Uncertainty principles compared for a Coulomb-plus-cubic potential in three dimensions

(a) A particle in three dimensions has H = −∇² + V with V = r³/2 − 4/r (ħ²/2m = 1). E₀ is its lowest energy. Find which inequalities for the kinetic energy T bound E₀, and how well.
(b) As in (a), with V = 4r³ − 4/r.

Bounds are rounded outwards (lower ones down, upper ones up). Gaps and percentages come from the rounded numbers as printed.

(a) The ground state has no node, so work among radial states. Here ∇²ψ = ψ″ + 2ψ′/r, with weight r².

The radial field r^q has divergence (q + 2)r^(q − 1), so Cauchy–Schwarz gives 4T⟨r^(2q)⟩ ≥ (q + 2)²⟨r^(q − 1)⟩². The power means ⟨r^k⟩^(1/k) grow with k.

Hardy, q = −1. T ≥ (1/4)⟨1/r²⟩, so H ≥ U = r³/2 − 4/r + 1/(4r²), and
  r²(U + 16) = r⁵/2 + 16r² − 4r + 1/4 = 16(r − 1/8)² + r⁵/2 ≥ 0
gives E₀ ≥ −16.

Coulomb, q = 0. With s = 1/⟨1/r⟩, T ≥ 1/s², while ⟨r³⟩ ≥ s³ and ⟨1/r⟩ = 1/s. So ⟨H⟩ ≥ F = s³/2 − 4/s + 1/s², and
  s²(F + 4) = s⁵/2 + 4s² − 4s + 1 = 4(s − 1/2)² + s⁵/2 ≥ 0
gives E₀ ≥ −4.

Heisenberg, q = 1. With s = √⟨r²⟩, T ≥ 9/(4s²). But ⟨1/r⟩ ≥ 1/s points the wrong way for −4/r, so the minimum of s³/2 − 4/s + 9/(4s²), about −1.302, is not shown to be a bound. Numerically it lies above E₀.

Sharing T. A share α holds off the attraction, as αT − 4⟨1/r⟩ ≥ −4/α by q = 0, and the rest uses q = 1, with s = √⟨r²⟩ and T ≥ 9/(4s²). The best share is near 0.94. For α = 11/12 the rest is at least F = s³/2 + 3/(16s²), and
  s²(F − 49/96) = s⁵/2 − 49s²/96 + 3/16 = (s − 3/4)²(s³/2 + 3s²/4 + 27s/32 + 1/3) + 13s/512 ≥ 0
gives E₀ ≥ −48/11 + 49/96 = −4069/1056 > −3.854.

Upper bound. The mean energy of any trial state is at least E₀. The state ψ = e^(−ar) has ⟨rⁿ⁺¹⟩/⟨rⁿ⟩ = (n + 3)/(2a), and kinetic energy a². So ⟨H⟩ = a² + 15/(4a³) − 4a, which has a minimum near a = 2.23, and a = 7/3 gives E₀ ≤ 49/9 + 405/1372 − 28/3 < −3.593.

A more flexible state does better. Take ψ = (1 + 3r/2)φ with φ = e^(−3r), so that ψ′/φ = −9r/2 − 3/2. Averaging over the normalized φ², ⟨rⁿ⁺¹⟩/⟨rⁿ⟩ = (n + 3)/6, so ⟨1/r⟩ = 3, ⟨r⟩ = 1/2, ⟨r²⟩ = 1/3, ⟨r³⟩ = 5/18, ⟨r⁴⟩ = 5/18 and ⟨r⁵⟩ = 35/108. Then
  norm = ⟨9r²/4 + 3r + 1⟩ = 3/4 + 3/2 + 1 = 13/4
  kinetic = ⟨81r²/4 + 27r/2 + 9/4⟩ = 27/4 + 27/4 + 9/4 = 63/4
  potential = ⟨9r⁵/8 + 3r⁴/2 + r³/2 − 9r − 12 − 4/r⟩ = 35/96 + 5/12 + 5/36 − 9/2 − 12 − 12 = −7943/288
and E₀ ≤ (63/4 − 7943/288)/(13/4) = −3407/936 < −3.639.

So −3.854 ≤ E₀ ≤ −3.639, a gap of 4.5% of the kinetic energy (4.79). Numerically (uncertified) E₀ ≈ −3.6536. On the same scale the lower bounds −16.000, −4.000 and −3.854 miss it by 258%, 7.2% and 4.2%, and the upper bounds −3.593 and −3.639 by 1.3% and 0.30%.

(b) Hardy, q = −1. T ≥ (1/4)⟨1/r²⟩, so H ≥ U = 4r³ − 4/r + 1/(4r²), and
  r²(U + 16) = 4r⁵ + 16r² − 4r + 1/4 = 16(r − 1/8)² + 4r⁵ ≥ 0
gives E₀ ≥ −16.

Coulomb, q = 0. With s = 1/⟨1/r⟩, T ≥ 1/s², while ⟨r³⟩ ≥ s³ and ⟨1/r⟩ = 1/s. So ⟨H⟩ ≥ F = 4s³ − 4/s + 1/s², and
  s²(F + 11/3) = 4s⁵ + 11s²/3 − 4s + 1 = (s − 1/2)²(4s³ + 4s² + 3s + 5/8) + (121/24)(s − 9/22)² ≥ 0
gives E₀ ≥ −11/3 > −3.67.

Heisenberg, q = 1. With s = √⟨r²⟩, T ≥ 9/(4s²). But ⟨1/r⟩ ≥ 1/s points the wrong way for −4/r, so the minimum of 4s³ − 4/s + 9/(4s²), about 0.2412, is not shown to be a bound. Numerically it lies above E₀.

Sharing T. A share α holds off the attraction, as αT − 4⟨1/r⟩ ≥ −4/α by q = 0, and the rest uses q = 1, with s = √⟨r²⟩ and T ≥ 9/(4s²). The best share is near 0.80. For α = 3/4 the rest is at least F = 4s³ + 9/(16s²), and
  s²(F − 12/5) = 4s⁵ − 12s²/5 + 9/16 = (s − 5/8)²(4s³ + 5s² + 75s/16 + 3591/2560) + (53/512)(s − 3/8)² ≥ 0
gives E₀ ≥ −16/3 + 12/5 = −44/15 > −2.94.

Upper bound. The state ψ = e^(−ar) has ⟨rⁿ⁺¹⟩/⟨rⁿ⟩ = (n + 3)/(2a), and kinetic energy a². So ⟨H⟩ = a² + 30/a³ − 4a, which has a minimum near a = 2.77, and a = 3 gives E₀ ≤ 9 + 10/9 − 12 = −17/9 < −1.88.

A more flexible state does better. Take ψ = (1 + 4r)φ with φ = e^(−4r), so that ψ′/φ = −16r. Averaging over the normalized φ², ⟨rⁿ⁺¹⟩/⟨rⁿ⟩ = (n + 3)/8, so ⟨1/r⟩ = 4, ⟨r⟩ = 3/8, ⟨r²⟩ = 3/16, ⟨r³⟩ = 15/128, ⟨r⁴⟩ = 45/512 and ⟨r⁵⟩ = 315/4096. Then
  norm = ⟨16r² + 8r + 1⟩ = 3 + 3 + 1 = 7
  kinetic = ⟨256r²⟩ = 48
  potential = ⟨64r⁵ + 32r⁴ + 4r³ − 64r − 32 − 4/r⟩ = 315/64 + 45/16 + 15/32 − 24 − 32 − 16 = −4083/64
and E₀ ≤ (48 − 4083/64)/7 = −1011/448 < −2.25.

So −2.94 ≤ E₀ ≤ −2.25, a gap of 10% of the kinetic energy (6.84). Numerically (uncertified) E₀ ≈ −2.352. On the same scale the lower bounds −16.00, −3.67 and −2.94 miss it by 200%, 19% and 8.6%, and the upper bounds −1.88 and −2.25 by 6.9% and 1.5%.